An electron around a charged core in a spherical shell with a Robin wall: local-energy bounds

In effective atomic units, H = −½∇² + 1/r acts in the 3D continuum region 3 < r < 6, with ψ = 0 at r = 3 and ∂ψ/∂r = −0.25ψ at r = 6. Bound E, the lowest level with ℓ = 1, from both sides. Levels are counted within that sector.

Bounds, including intermediate ones, are rounded outwards (lower ones down, upper ones up). Gaps and shortfalls come from the printed numbers.

Since 1/r ≥ 1/6, and the lowest level without it is at least 0.2042, E ≥ 0.3708.

Put r = 3 + 3x and write the radial function as f(x)/r. On 0 < x < 1,
  Hf = [−(1 + 2x + x²)f″ + (8 + 6x)f]/(18 + 36x + 18x²).
The boundary conditions are f(0) = 0 and f′(1) = −(1/4)f(1). If f > 0 inside, E lies between the extremes of the local energy e = Hf/f (Barta). For e to stay finite, f needs f″(0) = 0.

For f = a₀ + a₁x + a₂x² + a₃x³ that means a₀ = 0, a₂ = 0 and a₀ + 5a₁ + 9a₂ + 13a₃ = 0, so f = 13x − 5x³ = x(13 − 5x²). Then e = (67 + 69x − 5x² − 15x³)/(117 + 234x + 72x² − 90x³ − 45x⁴), which is least near x = 0.80 and greatest at x = 0, so 0.389 ≤ E ≤ 67/117.

Degree 5 allows:
  f = x(18 + 2x² − 13x³ + 5x⁴) = 18x + 2x³ − 13x⁴ + 5x⁵,
  f′ = 18 + 6x² − 52x³ + 25x⁴,
  f″ = 12x − 156x² + 100x³,
  (18 + 36x + 18x²)·Hf = 132x + 240x² + 216x³ − 136x⁴ − 138x⁵ + 30x⁶,
  e = (66 + 120x + 108x² − 68x³ − 69x⁴ + 15x⁵)/(162 + 324x + 180x² − 81x³ − 171x⁴ − 27x⁵ + 45x⁶).
Expand both polynomials in x^j(1 − x)^(6 − j):
j | numerator | denominator | ratio
0 | 66 | 162 | 0.40741
1 | 516 | 1296 | 0.39815
2 | 1698 | 4230 | 0.40142
3 | 2884 | 7119 | 0.40511
4 | 2565 | 6336 | 0.40483
5 | 1101 | 2700 | 0.40778
6 | 172 | 432 | 0.39815
The denominators are positive, so f has no other zero and e is a weighted mean of the ratios. Rows 1 and 5, rounded outwards, prove 0.39814 ≤ E ≤ 0.40778.

Degree 9 does better:
  f = x(893 + 110x² − 740x³ + 509x⁴ − 350x⁵ + 269x⁶ − 115x⁷ + 20x⁸) = 893x + 110x³ − 740x⁴ + 509x⁵ − 350x⁶ + 269x⁷ − 115x⁸ + 20x⁹,
  f′ = 893 + 330x² − 2960x³ + 2545x⁴ − 2100x⁵ + 1883x⁶ − 920x⁷ + 180x⁸,
  f″ = 660x − 8880x² + 10180x³ − 10500x⁴ + 11298x⁵ − 6440x⁶ + 1440x⁷,
  (18 + 36x + 18x²)·Hf = 6484x + 12918x² + 7800x³ − 6240x⁴ − 846x⁵ − 5402x⁶ + 194x⁷ + 4254x⁸ − 1970x⁹ + 120x¹⁰,
  e = (3242 + 6459x + 3900x² − 3120x³ − 423x⁴ − 2701x⁵ + 97x⁶ + 2127x⁷ − 985x⁸ + 60x⁹)/(8037 + 16074x + 9027x² − 4680x³ − 7749x⁴ − 648x⁵ + 702x⁶ + 657x⁷ + 531x⁸ − 675x⁹ + 180x¹⁰).
Expand both polynomials in x^j(1 − x)^(10 − j):
j | numerator | denominator | ratio
0 | 3242 | 8037 | 0.403384
1 | 38879 | 96444 | 0.403125
2 | 207921 | 515358 | 0.403450
3 | 649644 | 1610640 | 0.403345
4 | 1310313 | 3250233 | 0.403144
5 | 1778459 | 4410738 | 0.403211
6 | 1638701 | 4062411 | 0.403381
7 | 1007841 | 2498373 | 0.403399
8 | 394717 | 978804 | 0.403265
9 | 88727 | 219924 | 0.403444
10 | 8656 | 21456 | 0.403430
Rows 1 and 2 prove 0.403125 ≤ E ≤ 0.403450. Subdivision sharpens that to 0.403275 ≤ E ≤ 0.403431, with e least near x = 0.40.

The next level in the sector is Δ ≈ 1.14 higher. Polynomials fitted to flatten e about a numerical solution's energy, checked exactly, give:
degree | lower | upper | gap/Δ | seconds
5 | 0.4005 | 0.4067 | 0.0054 | 0.008
7 | 0.40301 | 0.40371 | 6.1e-4 | 0.01
9 | 0.403337 | 0.403367 | 2.6e-5 | 0.02
11 | 0.4033508 | 0.4033522 | 1.2e-6 | 0.02
14 | 0.403351480 | 0.403351492 | 1.1e-8 | 0.03

At E ≈ 0.4034 the eigenfunction's series begins x + 0.123x³ − 0.833x⁴ + 0.605x⁵, and f/893 begins x + 0.123x³ − 0.829x⁴ + 0.570x⁵. The printed f of degree 9 has ⟨r⟩ ≈ 5.117, against 5.117 for the eigenfunction (both uncertified). Its bounds are 1.4e-4 Δ apart, while its mean energy is only 1.5e-9 Δ above E (from unrounded values). The comparison bound falls short of the best upper bound by 0.029 Δ (potential's minimum).

Local-energy bounds on the lowest level at four values of ℓ:
ℓ | lower | upper
0 | 0.3631 | 0.3632
1 | 0.4033 | 0.4034
2 | 0.4831 | 0.4832
3 | 0.6012 | 0.6013
So E lies above the lowest level of ℓ = 0, and below every level of ℓ = 2 and 3.